Entropy of ternary arrays with restricted plaquette sums

Each site of the infinite square lattice holds 0, 1 or 2, and every 2×2 block must sum to 3, 6 or 8. All such arrays have weight 1. Bound κ = lim Z^(1/N), where Z sums these weights on a rectangle of N sites with free boundaries. The entropy per site is ln κ.

Bounds are rounded outwards (lower ones down, upper ones up), and the gaps between them come from the printed numbers.

Let λₙ and μₙ be the growth factors of Z per row on an open strip and on a cylinder, with rows of n sites. Building Z column by column instead uses a matrix S that is symmetric, because the weights are mirror symmetric. Rayleigh's principle for S, with half of a strip as trial vector, gives κ^(n−m) ≥ λₙ/λₘ for odd m < n, and tr Sⁿ gives κⁿ ≤ μₙ for even n (Calkin–Wilf).

Each growth factor is the top eigenvalue of a transfer matrix T. Rows equivalent under spatial symmetry form one class, as do those joined by a slash, which continue alike. Entry (i, j) sums the weights of all rows of class j that can follow one of class i. Rows that are forbidden, or that nothing can follow, are left out.

Strip of 1, on 0, 1, 2: T = [1 1 1; 1 1 1; 1 1 1], so λ₁ = 3.
Strip of 2, on 00, 01, 02/11, 12, 22: T = [0 0 0 2 0; 0 0 3 0 0; 0 2 0 0 1; 1 0 0 2 0; 0 0 3 0 1] has the characteristic factor x³ − x² − 9x + 6, so λ₂ ≈ 3.2176. Closing it changes nothing, so μ₂ = λ₂.
Strip of 3, on 000, 001, 002, 010/101, 011/102, 012, 020/111/202, 021/112, 022, 121/212, 122, 222: T = [0 0 0 0 0 0 0 0 0 2 0 0; 0 0 0 0 0 0 0 2 0 0 0 0; 0 0 0 0 0 1 0 0 0 0 1 0; 0 0 0 0 0 0 3 0 0 0 0 0; 0 0 0 0 2 0 0 0 1 0 0 0; 0 0 1 0 0 0 0 2 0 0 0 0; 0 0 0 2 0 0 0 0 0 0 0 1; 0 1 0 0 0 1 0 0 0 0 1 0; 0 0 0 0 2 0 0 0 1 0 0 1; 1 0 0 0 0 0 0 0 0 2 0 0; 0 0 1 0 0 0 0 2 0 0 1 0; 0 0 0 0 0 0 3 0 2 0 0 1] has the characteristic factor x⁵ − 4x⁴ − 8x³ + 37x² − 6x − 24, so λ₃ ≈ 3.7165.
Cylinder of 3, on 011, 012, 022, 111, 112, 122, 222: T = [0 0 1 0 0 0 0; 0 1 0 0 0 0 0; 1 0 0 0 0 0 1; 0 0 0 0 0 0 1; 0 0 0 0 0 1 0; 0 0 0 0 1 1 0; 0 0 3 1 0 0 1] has the characteristic factor x⁴ − x³ − 5x² + x + 1, so μ₃ ≈ 2.6764.
Cylinder of 4, on 0000, 0001, 0002, 0011, 0012, 0022, 0101, 0102/0111, 0112, 0121, 0122, 0202/1111, 0212/1112, 0222, 1122, 1212, 1222, 2222: T = [0 0 0 0 0 0 0 0 0 0 0 0 0 0 0 2 0 0; 0 0 0 0 0 0 0 0 0 0 0 0 2 0 0 0 0 0; 0 0 0 0 0 0 0 0 0 1 0 0 0 0 0 0 1 0; 0 0 0 0 0 0 0 0 2 0 0 0 0 0 0 0 0 0; 0 0 0 0 1 0 0 0 0 0 0 0 0 0 1 0 0 0; 0 0 0 0 0 0 0 0 0 0 2 0 0 0 0 0 0 0; 0 0 0 0 0 0 0 0 0 0 0 3 0 0 0 0 0 0; 0 0 0 0 0 0 0 2 0 0 0 0 0 1 0 0 0 0; 0 0 0 1 0 0 0 0 0 0 2 0 0 0 0 0 0 0; 0 0 1 0 0 0 0 0 0 0 0 0 2 0 0 0 0 0; 0 0 0 0 0 1 0 0 2 0 0 0 0 0 0 0 0 0; 0 0 0 0 0 0 2 0 0 0 0 0 0 0 0 0 0 1; 0 1 0 0 0 0 0 0 0 1 0 0 0 0 0 0 1 0; 0 0 0 0 0 0 0 2 0 0 0 0 0 1 0 0 0 1; 0 0 0 0 2 0 0 0 0 0 0 0 0 0 1 0 0 0; 1 0 0 0 0 0 0 0 0 0 0 0 0 0 0 2 0 0; 0 0 1 0 0 0 0 0 0 0 0 0 2 0 0 0 1 0; 0 0 0 0 0 0 0 0 0 0 0 3 0 4 0 0 0 1] has the characteristic factor x⁵ − 4x⁴ − 10x³ + 41x² + 6x − 48, so μ₄ ≈ 4.0656.

Each eigenvalue lies between a Rayleigh quotient and the largest ratio (Tv)ᵢ/vᵢ of a positive vector (Collatz–Wielandt), and what follows uses those enclosures unrounded, or the exact values. The table takes the best m, and gives the least gap so far in ln κ over the entropy, Δ ≈ 0.300 per site.
n | m | κ ≥ | κ ≤ | gap/Δ | time
2 | 1 | 1.0725 | 1.7938 | 171% | <0.01 s
3 | 1 | 1.1130 | – | 159% | <0.01 s
4 | 3 | 1.2123 | 1.4200 | 53% | <0.01 s
5 | 3 | 1.2450 | – | 44% | <0.01 s
6 | 5 | 1.3095 | 1.3623 | 13% | 0.01 s
7 | 5 | 1.3212 | – | 10% | <0.01 s
8 | 7 | 1.3404 | 1.3529 | 3.1% | 0.06 s
9 | 7 | 1.3434 | – | 2.3% | 0.07 s
10 | 9 | 1.3480 | 1.3511 | 0.77% | 0.6 s
11 | 9 | 1.3487 | – | 0.59% | 1 s
12 | 11 | 1.34990 | 1.35073 | 0.20% | 14 s

The trial vector may also weight the states 0, 1, 2 along each side of the strip: (1, 0, 3) lifts √(λ₃/λ₁) from 1.1130 to 1.3358, and (1, 0, 2) lifts √(λ₅/λ₃) from 1.2450 to 1.3480.

Altogether 0.30003 ≤ ln κ ≤ 0.30065. With activities exp(∓0.1) for state 2, μ₁₂ gives κ ≤ 1.24201 and κ ≤ 1.47041. By convexity, with κ ≥ 1.34990, its share ρ of the sites obeys 0.832 ≤ ρ ≤ 0.856.